Testing seven moments of three qubits

X, Y, Z are Pauli matrices. Does any state have these means?
  (a) ⟨Z₁⟩ = −0.7, ⟨X₁X₃⟩ = 0.1, ⟨X₂Z₃⟩ = 0.5, ⟨Z₂Z₃⟩ = −0.7, ⟨Y₁Y₂X₃⟩ = −0.7, ⟨Y₁Z₂Y₃⟩ = 0.1, ⟨Z₁Z₂Z₃⟩ = 0.7
  (b) ⟨Z₁⟩ = 0.8, ⟨X₁X₃⟩ = 0.5, ⟨X₂Z₃⟩ = −0.3, ⟨Z₂Z₃⟩ = 0.7, ⟨Y₁Y₂X₃⟩ = 0.3, ⟨Y₁Z₂Y₃⟩ = −0.3, ⟨Z₁Z₂Z₃⟩ = 0.7
  (c) ⟨Z₁⟩ = 0.1, ⟨X₁X₃⟩ = −0.1, ⟨X₂Z₃⟩ = 0.2, ⟨Z₂Z₃⟩ = 0.2, ⟨Y₁Y₂X₃⟩ = −0.4, ⟨Y₁Z₂Y₃⟩ = 1, ⟨Z₁Z₂Z₃⟩ = 0.1
  (d) ⟨Z₁⟩ = −0.2, ⟨X₁X₃⟩ = −0.8, ⟨X₂Z₃⟩ = −0.4, ⟨Z₂Z₃⟩ = 0, ⟨Y₁Y₂X₃⟩ = −0.4, ⟨Y₁Z₂Y₃⟩ = −0.8, ⟨Z₁Z₂Z₃⟩ = −1

(a) For A = x₁·X₁Z₂ + x₂·iY₁Z₂ + x₃·X₂X₃ + x₄·X₁Z₃ + x₅·iY₃ with real x, every state has ⟨A†A⟩ = xᵀMx ≥ 0. Here Mᵢⱼ is the real part of ⟨Oᵢ†Oⱼ⟩, for the operators O in A:
  M₁₁ = 1; M₁₂ = −⟨Z₁⟩; M₁₃ = 0; M₁₄ = ⟨Z₂Z₃⟩; M₁₅ = 0
  M₂₂ = 1; M₂₃ = ⟨Y₁Y₂X₃⟩; M₂₄ = −⟨Z₁Z₂Z₃⟩; M₂₅ = ⟨Y₁Z₂Y₃⟩
  M₃₃ = 1; M₃₄ = 0; M₃₅ = −⟨X₂Z₃⟩
  M₄₄ = 1; M₄₅ = ⟨X₁X₃⟩
  M₅₅ = 1
With the given numbers, M = [[1, 0.7, 0, −0.7, 0], [0.7, 1, −0.7, −0.7, 0.1], [0, −0.7, 1, 0, −0.5], [−0.7, −0.7, 0, 1, 0.1], [0, 0.1, −0.5, 0.1, 1]]. No principal 2 × 2 minor is negative. Completing squares,
  10xᵀMx = (1/10)(10x₁ + 7x₂ − 7x₄)² + (1/10)(−7x₂ + 10x₃ − 5x₅)² + (1/20)(2x₂ − 21x₄ − 25x₅)² − (1/380)(101x₄ + 95x₅)² + (188/19)x₄².

The squared forms are independent, so a negative coefficient makes xᵀMx negative for some x, and no state has these means. For example, A = X₁Z₂ − 2iY₁Z₂ − 2X₂X₃ − X₁Z₃ − iY₃ demands 11 + 4⟨Z₁⟩ − 2⟨Z₂Z₃⟩ + 8⟨Y₁Y₂X₃⟩ − 4⟨Z₁Z₂Z₃⟩ + 4⟨Y₁Z₂Y₃⟩ − 4⟨X₂Z₃⟩ + 2⟨X₁X₃⟩ ≥ 0, but 11 + 4·(−0.7) − 2·(−0.7) + 8·(−0.7) − 4·0.7 + 4·0.1 − 4·0.5 + 2·0.1 = −0.2.

(b) With the given numbers, M = [[1, −0.8, 0, 0.7, 0], [−0.8, 1, 0.3, −0.7, −0.3], [0, 0.3, 1, 0, 0.3], [0.7, −0.7, 0, 1, 0.5], [0, −0.3, 0.3, 0.5, 1]]. Completing squares,
  10xᵀMx = (1/10)(10x₁ − 8x₂ + 7x₄)² + (1/10)(3x₂ + 10x₃ + 3x₅)² + (1/270)(27x₂ − 14x₄ − 39x₅)² + (1/1755)(67x₄ + 78x₅)² + (425/234)x₄².

No square has a negative coefficient, which proves nothing by itself. But the means are those of |↑↑↓⟩ − |↑↓↑⟩ + 4|↑↓↓⟩ + |↓↑↑⟩ + |↓↓↑⟩ (with Z = 1 on ↑), of squared norm 20.

(c) With the given numbers, M = [[1, −0.1, 0, 0.2, 0], [−0.1, 1, −0.4, −0.1, 1], [0, −0.4, 1, 0, −0.2], [0.2, −0.1, 0, 1, −0.1], [0, 1, −0.2, −0.1, 1]]. Completing squares,
  10xᵀMx = (2/5)(−2x₂ + 5x₃ − x₅)² + (1/10)(10x₁ − x₂ + 2x₄)² + (1/240)(−4x₂ + 48x₄ − 5x₅)² + (1/29640)(494x₂ + 547x₅)² − (2367/3952)x₅².

No state has these means: A = 3iY₁Z₂ + X₂X₃ − 3iY₃ demands 19 + 6⟨Y₁Y₂X₃⟩ − 18⟨Y₁Z₂Y₃⟩ + 6⟨X₂Z₃⟩ ≥ 0, but 19 + 6·(−0.4) − 18 + 6·0.2 = −0.2.

(d) With the given numbers, M = [[1, 0.2, 0, 0, 0], [0.2, 1, −0.4, 1, −0.8], [0, −0.4, 1, 0, 0.4], [0, 1, 0, 1, −0.8], [0, −0.8, 0.4, −0.8, 1]]. Completing squares,
  5xᵀMx = (1/5)(5x₁ + x₂)² + (1/5)(−2x₂ + 5x₃ + 2x₅)² + (1/5)(5x₂ + 5x₄ − 4x₅)² + (1/25)(4x₂ + 5x₅)² − (41/25)x₂².

No state has these means: A = 2iY₁Z₂ + X₂X₃ − 2X₁Z₃ demands 9 + 4⟨Y₁Y₂X₃⟩ + 8⟨Z₁Z₂Z₃⟩ ≥ 0, but 9 + 4·(−0.4) + 8·(−1) = −0.6.